Particular solutions in a convex quadrilateral

The vertices are A(0, 0), B(4, 0), C(2, 3) and D(1, 3), anticlockwise. Enclose the lowest eigenvalues of the continuum −∇² with hard walls.

Bounds are rounded outwards (lower ones down, upper ones up), and the relative error ε is rounded up.

In polar coordinates about a corner, with θ = 0 on the next side and continuous across the polygon, write [ν] = J_ν(1.71r) sin νθ. If ν is a multiple of 180°/angle, this vanishes on both adjacent sides. The sum u of the terms below solves −∇²u = 1.71²u exactly, and is fitted to be small on the walls. Every fit starts from an accurate finite-element estimate of the level.

corner | angle | terms | r, θ at (1.8, 1.2) | value there
A | 71.57° | 1.18[2.515] + 0.8[5.030] + 4.11[7.546] | 2.163, 33.7° | 0.53267
B | 56.31° | −1.23[3.197] − 0.41[6.393] | 2.506, 27.7° | −0.52311
C | 123.69° | 0.35[1.455] − 0.61[2.911] + 1.28[4.366] − 3.43[5.821] + 0.32[7.276] | 1.811, 83.7° | 0.28623
D | 108.43° | 1.43[1.660] + 1.06[3.320] + 1.87[4.980] + 2.28[6.640] | 1.970, 42.4° | 0.70068

side | u at its midpoint, corner by corner | proved bound on its size along the side
AB | 0.2172 − 0.2222 = −0.0050 | 0.0091
BC | 0.1177 − 0.1255 = −0.0078 | 0.012
CD | 0.0674 − 0.0633 = 0.0041 | 0.012
DA | 0.0169 − 0.0294 = −0.0125 | 0.013

On the disc of radius 1.15 about (1.8, 1.2), the angular mean of u is 0.996 J₀(1.71r), whose square integrates to 0.996²π×1.15²(J₀² + J₁²), with J₀ = 0.243 and J₁ = 0.579 at the rim. So ‖u‖ ≥ 1.27. Then ε = (wall maximum)√area/‖u‖ ≤ 0.013√7.5/1.27 ≤ 0.029, and Moler–Payne puts a level between 1.71²/(1 ± ε), in [2.84, 3.02]. It is λ₁, since finite elements prove λ₂ ≥ 6.45. Longer sums, with the wavenumber refitted, give:

terms | relative error ε | lower | upper | time
16 | 0.020 | 2.85 | 2.97 | 0.1 s
24 | 0.0017 | 2.9044 | 2.9143 | 0.1 s
32 | 0.00015 | 2.90890 | 2.90979 | 0.2 s
40 | 1.2×10⁻⁵ | 2.909309 | 2.909380 | 0.2 s
48 | 2.6×10⁻⁶ | 2.909336 | 2.909352 | 0.3 s

With one corner left out and all 32 terms placed at the others, ε is 0.0073 without C (ν = 1.455), 0.0056 without A (ν = 2.515), 0.0041 without D (ν = 1.660) and 0.0039 without B (ν = 3.197).

Higher levels are enclosed in the same way, and numbered by finite-element bounds on their neighbours.

level | the one before ≤ | the next ≥ | ε, 48 terms | enclosure
2 | 2.91 | 7.13 | 3.5×10⁻⁶ | 6.515150 to 6.515196
3 | 6.52 | 11.2 | 2.7×10⁻⁶ | 7.201493 to 7.201532
4 | 7.21 | 12.6 | 1.4×10⁻⁵ | 11.46500 to 11.46533